Temple's inequality for the five-state quantum Potts model on two triangles that share a side

The bonds ⟨ij⟩ are 1–2, 1–3, 2–3, 2–4, 3–4. Each site has one of five colours. A bond with equal colours has energy J, and each change of one site's colour has amplitude −h. Enclose the lowest eigenvalue E₀ for
  (a) J = 4 on 2–3 and 6 elsewhere; h = 1 on sites 1, 4 and 2 elsewhere
  (b) J = 4; h = 2 on sites 1, 4 and 1 elsewhere

Bounds on energies and overlaps are rounded outwards (lower ones down, upper ones up). Percentages come from the rounded numbers as printed.

(a) No off-diagonal element is positive, so by Perron–Frobenius some ground state is nonnegative and has every symmetry. Up to the site permutations (1 4) and (2 3), and renaming the colours, the amplitudes (with their weights) are ψ₁ on AAAA (5), ψ₂ on AAAB (40), ψ₃ on AABA (40), ψ₄ on AABB (40), ψ₅ on AABC (240), ψ₆ on ABBA (20), ψ₇ on ABBC (60), ψ₈ on ABCA (60), ψ₉ on ABCD (120). The weight w counts the configurations that share an amplitude. H is symmetric for the squared norm Σ wψ², and ⟨H⟩ = Σ wψ(Hψ)/Σ wψ². On the amplitudes, H acts as
  (Hψ)₁ = 28ψ₁ − 8ψ₂ − 16ψ₃
  (Hψ)₂ = −ψ₁ + 13ψ₂ − 4ψ₄ − 12ψ₅ − ψ₆ − 3ψ₇
  (Hψ)₃ = −2ψ₁ + 6ψ₃ − 2ψ₄ − 6ψ₅ − 2ψ₆ − 6ψ₈
  (Hψ)₄ = −4ψ₂ − 2ψ₃ + 12ψ₄ − 18ψ₅
  (Hψ)₅ = −2ψ₂ − ψ₃ − 3ψ₄ − 3ψ₅ − 2ψ₇ − ψ₈ − 6ψ₉
  (Hψ)₆ = −2ψ₂ − 4ψ₃ + 4ψ₆ − 6ψ₇ − 12ψ₈
  (Hψ)₇ = −2ψ₂ − 8ψ₅ − 2ψ₆ − 8ψ₉
  (Hψ)₈ = −4ψ₃ − 4ψ₅ − 4ψ₆ − 8ψ₈ − 4ψ₉
  (Hψ)₉ = −12ψ₅ − 4ψ₇ − 2ψ₈ − 6ψ₉

Delete row and column 9. What is left maps (1, 1, 2, 1, 1, 3, 1, 3) to (−12, −10, −22, −14, −15, −40, −16, −48), so none of its levels is below the smallest entry-by-entry ratio of the second vector to the first (Barta). By interlacing, the second level of these equations is at least β = −16. Then ⟨(H − E₀)(H − β)⟩ ≥ 0 gives E₀ ≥ ⟨H⟩ − σ²/(β − ⟨H⟩), for a state of variance σ² with ⟨H⟩ < β (Temple), while E₀ ≤ ⟨H⟩.

ψ = (1, 2, 2, 2, 3, 3, 3, 4, 4) has Hψ = (−20, −31, −42, −42, −55, −66, −66, −80, −80), and
  ⟨ψ|ψ⟩ = 5 + 160 + 160 + 160 + 2160 + 180 + 540 + 960 + 1920 = 6245
  ⟨ψ|Hψ⟩ = −100 − 2480 − 3360 − 3360 − 39600 − 3960 − 11880 − 19200 − 38400 = −122340
  ⟨Hψ|Hψ⟩ = 2000 + 38440 + 70560 + 70560 + 726000 + 87120 + 261360 + 384000 + 768000 = 2408040
So ⟨H⟩ = −122340/6245 ≤ −19.5900 and σ² = 2408040/6245 − (122340/6245)² ≈ 1.8240. In terms of the three sums, Temple's bound is (β⟨ψ|Hψ⟩ − ⟨Hψ|Hψ⟩)/(β⟨ψ|ψ⟩ − ⟨ψ|Hψ⟩), so E₀ ≥ [−16·(−122340) − 2408040]/[−16·6245 + 122340] ≥ −20.0982.

ψ = (4, 6, 8, 7, 10, 13, 12, 16, 15) has Hψ = (−64, −123, −156, −136, −201, −256, −238, −312, −290), and
  ⟨ψ|ψ⟩ = 80 + 1440 + 2560 + 1960 + 24000 + 3380 + 8640 + 15360 + 27000 = 84420
  ⟨ψ|Hψ⟩ = −1280 − 29520 − 49920 − 38080 − 482400 − 66560 − 171360 − 299520 − 522000 = −1660640
  ⟨Hψ|Hψ⟩ = 20480 + 605160 + 973440 + 739840 + 9696240 + 1310720 + 3398640 + 5840640 + 10092000 = 32677160
So ⟨H⟩ = −1660640/84420 ≤ −19.6711 and σ² = 32677160/84420 − (1660640/84420)² ≈ 0.1236. Then E₀ ≥ [−16·(−1660640) − 32677160]/[−16·84420 + 1660640] ≥ −19.7049. This state's squared overlap with the ground state is at least (β − ⟨H⟩)/(β − E₀) (Eckart), and so by the lower bound at least 0.990.

Hence −19.7049 ≤ E₀ ≤ −19.6711, a gap of 0.17% of the trial energy's depth below the best unsymmetrized configuration (at 0). Numerically (uncertified) E₀ ≈ −19.6768, so the lower bound has 83% of the slack.

(b) Now
  (Hψ)₁ = 20ψ₁ − 16ψ₂ − 8ψ₃
  (Hψ)₂ = −2ψ₁ + 6ψ₂ − 2ψ₄ − 6ψ₅ − 2ψ₆ − 6ψ₇
  (Hψ)₃ = −ψ₁ + 5ψ₃ − 4ψ₄ − 12ψ₅ − ψ₆ − 3ψ₈
  (Hψ)₄ = −2ψ₂ − 4ψ₃ + 8ψ₄ − 18ψ₅
  (Hψ)₅ = −ψ₂ − 2ψ₃ − 3ψ₄ − 5ψ₅ − ψ₇ − 2ψ₈ − 6ψ₉
  (Hψ)₆ = −4ψ₂ − 2ψ₃ + 4ψ₆ − 12ψ₇ − 6ψ₈
  (Hψ)₇ = −4ψ₂ − 4ψ₅ − 4ψ₆ − 4ψ₇ − 4ψ₉
  (Hψ)₈ = −2ψ₃ − 8ψ₅ − 2ψ₆ − 4ψ₈ − 8ψ₉
  (Hψ)₉ = −12ψ₅ − 2ψ₇ − 4ψ₈ − 6ψ₉

Delete row and column 5. What is left maps (2, 2, 2, 1, 5, 4, 4, 3) to (−8, −28, −13, −4, −64, −56, −54, −42), so β = −14.

ψ = (1, 2, 2, 2, 3, 3, 3, 4, 4) has Hψ = (−28, −36, −50, −50, −62, −60, −60, −82, −82), and
  ⟨ψ|ψ⟩ = 5 + 160 + 160 + 160 + 2160 + 180 + 540 + 960 + 1920 = 6245
  ⟨ψ|Hψ⟩ = −140 − 2880 − 4000 − 4000 − 44640 − 3600 − 10800 − 19680 − 39360 = −129100
  ⟨Hψ|Hψ⟩ = 3920 + 51840 + 100000 + 100000 + 922560 + 72000 + 216000 + 403440 + 806880 = 2676640
So ⟨H⟩ = −129100/6245 ≤ −20.6725 and σ² = 2676640/6245 − (129100/6245)² ≈ 1.2515. Then E₀ ≥ [−14·(−129100) − 2676640]/[−14·6245 + 129100] ≥ −20.8601.

ψ = (4, 6, 8, 8, 10, 9, 9, 13, 13) has Hψ = (−80, −120, −164, −160, −209, −190, −188, −270, −268), and
  ⟨ψ|ψ⟩ = 80 + 1440 + 2560 + 2560 + 24000 + 1620 + 4860 + 10140 + 20280 = 67540
  ⟨ψ|Hψ⟩ = −1600 − 28800 − 52480 − 51200 − 501600 − 34200 − 101520 − 210600 − 418080 = −1400080
  ⟨Hψ|Hψ⟩ = 32000 + 576000 + 1075840 + 1024000 + 10483440 + 722000 + 2120640 + 4374000 + 8618880 = 29026800
So ⟨H⟩ = −1400080/67540 = −6364/307 ≤ −20.7296 and σ² = 29026800/67540 − (1400080/67540)² ≈ 0.0539. Then E₀ ≥ [−14·(−1400080) − 29026800]/[−14·67540 + 1400080] ≥ −20.7377. This state's squared overlap with the ground state is at least 0.998.

Hence −20.7377 ≤ E₀ ≤ −20.7296, a gap of 0.039% of the trial energy's depth below the best unsymmetrized configuration (at 0). Numerically E₀ ≈ −20.73150, so the lower bound has 77% of the slack.